H₄³⁺ as a flat trigonal pyramid: a lower bound from the local energy, built term by term

An electron moves around these fixed nuclei, with positions (x, y, z) in bohr:
  1: charge 1 at (0, 0, 1.2)
  2: charge 1 at (3.68, 0, −0.4)
  3: charge 1 at (−1.84, 3.19, −0.4)
  4: charge 1 at (−1.84, −3.19, −0.4)
E is the ground-state energy. In atomic units, without the constant repulsion between the nuclei, H = −∇²/2 + V, where V is the sum over the nuclei of −(charge)/(distance from the nucleus). Write Δ for ∇².
A variational calculation with many Gaussians gives E ≈ −1.2683 (computed). The task is to prove a lower bound without a basis set.

Terms that are alike share a coefficient, and are written as sums:
  Σ is over all the nuclei
  Σ_A is over nucleus 1
  Σ_B is over nuclei 2, 3 and 4
  Σ_K is over the pairs (1, 2), (1, 3) and (1, 4), 4.0 apart
Inside a sum, a is the electron's distance from the first nucleus and b from the second. So |∇a| = 1 and Δa = 2/a, and c = ∇a·∇b is the cosine of the angle between the directions to the two nuclei. Also r² = x² + y² + z².

The local energy of φ = exp(−S) is
  W = Hφ/φ = V + ΔS/2 − |∇S|²/2.
For any state ψ, integration by parts gives ⟨ψ|H − W|ψ⟩ = ∫|∇ψ − ψ∇φ/φ|²/2 ≥ 0, so E ≥ inf W (Barta's inequality). Here S must be finite inside the region. It may have cusps, but no kink across a surface, which would add a delta function to W. W is concave in the coefficients of S, so optimizing them is a convex problem with one constraint for each configuration, and only a few constraints are active. Adding a multiple of f to S changes W at the rate Δf/2 − ∇S·∇f. It can raise the best bound by at most its coefficient times the sum of these rates, weighted by the active constraints' Lagrange multipliers. Limits are for ε → 0⁺. Where W diverges, the constraint is that its leading coefficient is not negative, and the rates are those of that coefficient. The rates use the printed coefficients. Multipliers and optimized values are only computed. The multipliers add up to 1, apart from those where W diverges, and negligible ones are left out. “Proved” means that W ≥ the bound was verified for all configurations by interval arithmetic on boxes, with 1/r as a coordinate far away, and with each pole bounded through its coefficient. Proved bounds are rounded down, and the gaps and their percentages come from the bounds and E as printed.

Start with S = α Σ_A(a) + β Σ_B(a), a product of orbitals on all the nuclei. W's poles at the nuclei must not be negative, so α ≥ 1 and β ≥ 1. But far away all the ∇a are parallel, so |∇S|² tends to at least 16, and the best bound is only −8. S needs each cusp only near its own nucleus.

Each new term comes from a scan of simple ones, with additive constants sized from the variational calculation. Every candidate in turn is added, with all the coefficients roughly optimized, and one is picked by how close its bound comes to the computed E, with a penalty for a long formula. The other candidates shown are sampled afterwards, favouring those that gain, but leaving out any that beat it or nearly tie. Pairs of the candidates shown are tried too, though some may be skipped. A pair is kept only if it looks clearly better than those tried that include the term picked and have no tiny coefficient. The search also tries dropping a term that it added earlier. These tries are reported only when they are adopted.

Round 1. About 110 candidates are tried for a term γf, including these:
  f = ln(Σ(1/(5 + a)²)), for which, with m for the sum, ∇m = Σ((−2/(5 + a)³)∇a), Δm = Σ(6/(5 + a)⁴ − 4/(a(5 + a)³)) and Δf = Δm/m − |∇m|²/m².
  f = Σ_B(ln(1 + a)), Δf = Σ_B(2/(a(1 + a)) − 1/(1 + a)²).
  f = z/√(0.5 + r²), Δf = 3r²z/((0.5 + r²)²√(0.5 + r²)) − 5z/((0.5 + r²)√(0.5 + r²)).
  f = ln(2 Σ_A(exp(−0.8a)) + Σ_B(exp(−0.8a))).
  f = z²/√(0.5 + r²), Δf = −7z²/((0.5 + r²)√(0.5 + r²)) + 3r²z²/((0.5 + r²)²√(0.5 + r²)) + 2/√(0.5 + r²).
  f = Σ_A(ln(5 + a²)), Δf = Σ_A(6/(5 + a²) − 4a²/(5 + a²)²).
  f = √(5 + r²), Δf = 3/√(5 + r²) − r²/((5 + r²)√(5 + r²)).
With all the coefficients optimized again:
  f | best γ | bound
  ln(Σ(1/(5 + a)²)) | −5.8 | −1.46
  Σ_B(ln(1 + a)) | 2.7 | −2.11
  z/√(0.5 + r²) | no gain (meaning under about 1% of what is left to gain)
  ln(2 Σ_A(exp(−0.8a)) + Σ_B(exp(−0.8a))) | −1.3 | −1.32
  z²/√(0.5 + r²) | no gain
  Σ_A(ln(5 + a²)) | no gain
  √(5 + r²) | −2.5 | −1.87
Keep ln(2 Σ_A(exp(−0.8a)) + Σ_B(exp(−0.8a))), so that S = α Σ_A(a) + β Σ_B(a) + γ ln(2 Σ_A(exp(−0.8a)) + Σ_B(exp(−0.8a))).
With γ = −1.27, β = 0.071 and α = 0.07, E ≥ −1.319 is proved, which leaves a gap of 0.051 to the computed E.
At the optimum, the active constraints are:
  (1) (0, 0, −0.7), 1.9 from nucleus 1: multiplier 0.6
  (2) (0, 0, 1.82), 0.62 from nucleus 1: multiplier 0.4
  (3) (3.68 + ε, 0, −0.4), on nucleus 2: εW → β − 0.732γ − 1 (to three digits), multiplier 0.061

Round 2. About 110 candidates are tried for a term δf, including these:
  f = ln(0.7 Σ_A(exp(−1.2a)) + Σ_B(exp(−1.2a))).
  f = z²/√(2 + r²), Δf = −7z²/((2 + r²)√(2 + r²)) + 3r²z²/((2 + r²)²√(2 + r²)) + 2/√(2 + r²).
  f = Σ_A(√(2 + a²)), Δf = Σ_A(3/√(2 + a²) − a²/((2 + a²)√(2 + a²))).
  f = ln(Σ(exp(−2a))), for which, with m for the sum, ∇m = Σ((−2 exp(−2a))∇a), Δm = Σ((4 − 4/a) exp(−2a)) and Δf = Δm/m − |∇m|²/m².
  f = Σ_K(a/(5 + b)), Δf = Σ_K(2/(a(5 + b)) − 2a/(b(5 + b)²) − 2c/(5 + b)² + 2a/(5 + b)³).
  f = ln(Σ(exp(−a))), for which, with m for the sum, ∇m = Σ((−exp(−a))∇a), Δm = Σ((1 − 2/a) exp(−a)) and Δf = Δm/m − |∇m|²/m².
With all the coefficients optimized again:
  f | rates at (1), (2), (3) | weighted sum | best δ | bound
  ln(0.7 Σ_A(exp(−1.2a)) + Σ_B(exp(−1.2a))) | 0.56, −0.46, −1.2 | 0.079 | 0.22 | −1.304
  z²/√(2 + r²) | −0.45, −1.5, 0 | −0.87 | −0.016 | −1.310
  Σ_A(√(2 + a²)) | −0.19, 0.45, 0 | 0.066 | 0.035 | −1.314
  ln(Σ(exp(−2a))) | 0.85, −0.90, −2.0 | 0.028 | no gain
  Σ_K(a/(5 + b)) | −0.124, 0.138, −0.161 | −0.029 | −0.67 | −1.305
  ln(Σ(exp(−a))) | 0.41, −0.36, −0.98 | 0.042 | 0.52 | −1.302
Keep ln(Σ(exp(−a))), so that S = α Σ_A(a) + β Σ_B(a) + γ ln(2 Σ_A(exp(−0.8a)) + Σ_B(exp(−0.8a))) + δ ln(Σ(exp(−a))).
With δ = 0.5, γ = −1.96, β = 0.057 and α = 0.02, E ≥ −1.304 is proved, which leaves a gap of 0.036.
At the optimum, the active constraints are:
  (1) (0, 0, 1.9), 0.70 from nucleus 1: multiplier 0.42
  (2) (0, 0, −0.6), 1.8 from nucleus 1: multiplier 0.41
  (3) (2, 0, 0), 1.7 from nucleus 2: multiplier 0.17
  (4) (3.68 + ε, 0, −0.4), on nucleus 2: εW → β − 0.732γ − 0.979δ − 1 (to three digits), multiplier 0.05

Round 3. About 100 candidates are tried for a term ηf, including these:
  f = Σ_K(ln(a + b)), Δf = Σ_K(2/(a(a + b)) + 2/(b(a + b)) − 2(1 + c)/(a + b)²).
  f = Σ_K(1/(a + b)), Δf = Σ_K(−2/(a(a + b)²) − 2/(b(a + b)²) + 4(1 + c)/(a + b)³).
  f = 1/Σ(1/(5 + a)), for which, with m for the sum, ∇m = Σ((−1/(5 + a)²)∇a), Δm = Σ(2/(5 + a)³ − 2/(a(5 + a)²)) and Δf = 2|∇m|²/m³ − Δm/m².
  f = 1/(2 + r²), Δf = 8r²/(2 + r²)³ − 6/(2 + r²)².
  f = 1/(5 + r²), Δf = 8r²/(5 + r²)³ − 6/(5 + r²)².
With all the coefficients optimized again:
  f | rates at (1), (2), (3), (4) | weighted sum | best η | bound
  Σ_K(ln(a + b)) | −0.23, −0.16, 0.18, 0.25 | −0.12 | −0.14 | −1.288
  Σ_K(1/(a + b)) | 0.082, 0.048, −0.042, −0.062 | 0.044 | 0.31 | −1.291
  1/Σ(1/(5 + a)) | −0.033, −0.019, 0.057, 0.17 | −0.0035 | −0.60 | −1.301
  1/(2 + r²) | 0.12, −0.24, 0.026, 0 | −0.044 | no gain
  1/(5 + r²) | 0.041, −0.058, 0.00050, 0 | −0.0065 | no gain
Keep Σ_K(ln(a + b)), so that S = α Σ_A(a) + β Σ_B(a) + γ ln(2 Σ_A(exp(−0.8a)) + Σ_B(exp(−0.8a))) + δ ln(Σ(exp(−a))) + η Σ_K(ln(a + b)).
With η = −0.14, δ = 0.44, γ = −1.89, β = 0.092 and α = 0.097, E ≥ −1.2889 is proved, which leaves a gap of 0.021.
At the optimum, the active constraints are:
  (1) (0, 0, −0.9), 2.1 from nucleus 1: multiplier 0.49
  (2) (2.1, 0, 0.5), 1.8 from nucleus 2: multiplier 0.26
  (3) (0, 0, 2.4), 1.2 from nucleus 1: multiplier 0.23
  (4) (4.2, 0, −0.4), 0.52 from nucleus 2: multiplier 0.02
  (5) (ε, 0, 1.2), on nucleus 1: εW → α − 0.754γ − 0.949δ + 0.747η − 1 (to three digits), multiplier 0.3

Round 4. About 100 candidates are tried for a term ζf, including these:
  f = √(5 + r²).
  f = Σ_B(a²/(5 + a)), Δf = Σ_B(6/(5 + a) − 6a/(5 + a)² + 2a²/(5 + a)³).
  f = Σ_K((a − b)²/(a + b)²), Δf = Σ_K(4(a − b)/(a(a + b)²) − 4(a − b)/(b(a + b)²) + 4(1 − c)/(a + b)² − 4(a − b)²/(a(a + b)³) − 4(a − b)²/(b(a + b)³) + 12(1 + c)(a − b)²/(a + b)⁴).
  f = ln(Σ(1/(3 + a²))), for which, with m for the sum, ∇m = Σ((−2a/(3 + a²)²)∇a), Δm = Σ(8a²/(3 + a²)³ − 6/(3 + a²)²) and Δf = Δm/m − |∇m|²/m².
  f = Σ_K((a − b)⁴), Δf = Σ_K(8(a − b)³/a − 8(a − b)³/b + 24(1 − c)(a − b)²).
  f = ln(Σ(1/(5 + a)²)).
With all the coefficients optimized again:
  f | rates at (1), (2), (3), (4), (5) | weighted sum | best ζ | bound
  √(5 + r²) | 0.26, 0.073, −0.49, −0.92, 0 | 0.015 | no gain
  Σ_B(a²/(5 + a)) | 0.415, 0.301, −1.01, −1.37, 0 | 0.022 | no gain
  Σ_K((a − b)²/(a + b)²) | 0.38, 0.25, 0.58, −0.076, −3.0 | −0.52 | −0.0066 | −1.2857
  ln(Σ(1/(3 + a²))) | 0.18, −0.078, 0.18, −0.27, 0 | 0.10 | 0.037 | −1.2858
  Σ_K((a − b)⁴) | 110, 37, 94, −370, −780 | −160 | −0.000056 | −1.2825
  ln(Σ(1/(5 + a)²)) | 0.055, −0.040, 0.14, −0.014, −0.21 | −0.015 | −0.54 | −1.2832
Keep Σ_K((a − b)⁴), so that S = α Σ_A(a) + β Σ_B(a) + γ ln(2 Σ_A(exp(−0.8a)) + Σ_B(exp(−0.8a))) + δ ln(Σ(exp(−a))) + η Σ_K(ln(a + b)) + ζ Σ_K((a − b)⁴).
With ζ = −0.000055, η = −0.19, δ = 0.34, γ = −1.73, β = 0.106 and α = 0.118, E ≥ −1.2829 is proved, which leaves a gap of 0.015.

So far, S = 0.118 Σ_A(a) + 0.106 Σ_B(a) − 1.73 ln(2 Σ_A(exp(−0.8a)) + Σ_B(exp(−0.8a))) + 0.34 ln(Σ(exp(−a))) − 0.19 Σ_K(ln(a + b)) − 0.000055 Σ_K((a − b)⁴)
gives E ≥ −1.2829. The gap is 1.2% of the binding energy, −E.

The search went further. Those steps are left out, as each gained little or was not proved, but they did lead to a better bound. The best one proved is E ≥ −1.2797, which leaves a gap of 0.011, and comes from
  S = 0.186 Σ_A(a) + 0.094 Σ_B(a) − 1.727 ln(2 Σ_A(exp(−0.8a)) + Σ_B(exp(−0.8a))) + 0.33 ln(Σ(exp(−a))) − 0.19 Σ_K(ln(a + b)) − 0.00014 Σ_K((a − b)⁴) + 0.02 ln(2 Σ_A(exp(−2a)) + Σ_B(exp(−2a))) − 0.0007 Σ_K((a − b)³).